The saturation field of a spin-(½, 3/2, ½) Heisenberg strip with three sites, one triangle and seven squares per cell

Each cell n ∈ ℤ has spins aₙ, bₙ and cₙ of lengths ½, 3/2 and ½ (ħ = 1), and

H = H₀ − h Sᶻ_total, with H₀ = Σₙ [aₙ·bₙ + bₙ·cₙ + aₙ·cₙ + aₙ·aₙ₊₁ + cₙ·cₙ₊₁ + bₙ·bₙ₊₁ + cₙ·aₙ₊₂].

Bracket h_sat, the least h at which the polarized state is a ground state.

Upper bounds are rounded up.

The polarized state has ⟨H₀⟩ = 2 × 3/4 + 4 × 1/4 + 9/4 = 4.75 per cell. A magnon (one spin lowered by a step) of momentum k costs an eigenvalue of h + T, where the Hermitian matrix T has

T_aa = −3.5 + cos k, T_bb = −4 + 3 cos k, T_cc = −3.5 + cos k, T_ab = 0.5√3, T_ac = 0.5 (1 + e^(−2ik)), T_bc = 0.5√3.

With u = cos k, det(h + T) = h³ + 5uh² − 11h² + 6u²h − 36uh + 38.75h − 19.5u² + 63.25u − 43.75. This is h(h − 2.5)(h − 3.5) at k = 0 and (h − 5.5)(h² − 10.5h + 23) at k = π. Over all k, the largest root in h occurs at k = π. Below it a magnon lowers the energy, so h_sat ≥ h₁ = (21 + √73)/4 ≈ 7.38600.

For each spin let ν = s − Sᶻ and β = S⁺/√(2s). Then, summing the quadratic form over sites, H = const + β†(h + T)β + V, with

V = Σₙ [ν(aₙ)ν(bₙ) + ν(bₙ)ν(cₙ) + ν(aₙ)ν(cₙ) + ν(aₙ)ν(aₙ₊₁) + ν(cₙ)ν(cₙ₊₁) + ν(bₙ)ν(bₙ₊₁) + ν(cₙ)ν(aₙ₊₂) + (h − 4) ν(bₙ)(ν(bₙ) − 1)/3].

Every part is nonnegative at h₁, so h_sat = h₁ exactly.

For comparison, H is the sum of the translates of

K = a₂·b₂ + (1/2) (b₁·c₁ + b₂·c₂) + a₂·c₂ + a₂·a₃ + c₁·c₂ + b₁·b₂ + c₁·a₃ − h[(1/2) (aᶻ₂ + aᶻ₃ + bᶻ₁ + bᶻ₂ + cᶻ₁ + cᶻ₂)],

whose polarized state lies below all its states with 1, 2, 3 and 4 magnons beyond h ≈ 7.8142, 6.842, 5.964 and 5.227 respectively (no larger number needs more than the highest of these), so h_sat ≤ 7.815. Adding to K the best terms that cancel between translates gives 7.38601.

With coupling g on cₙ·aₙ₊₂, the cluster c₁…a₄ confirms each h₁ as h_sat to 0.00001:

g | h₁ | reached at
−1 | (21 + √73)/4 ≈ 7.3860 | k = π
0.25 | (21 + √73)/4 ≈ 7.3860 | k = π
0.5 | (21 + √73)/4 ≈ 7.3860 | k = π
1.5 | (21 + √73)/4 ≈ 7.3860 | k = π
2 | (21 + √73)/4 ≈ 7.3860 | k = π
3 | 7.5913 | k ≈ 0.899π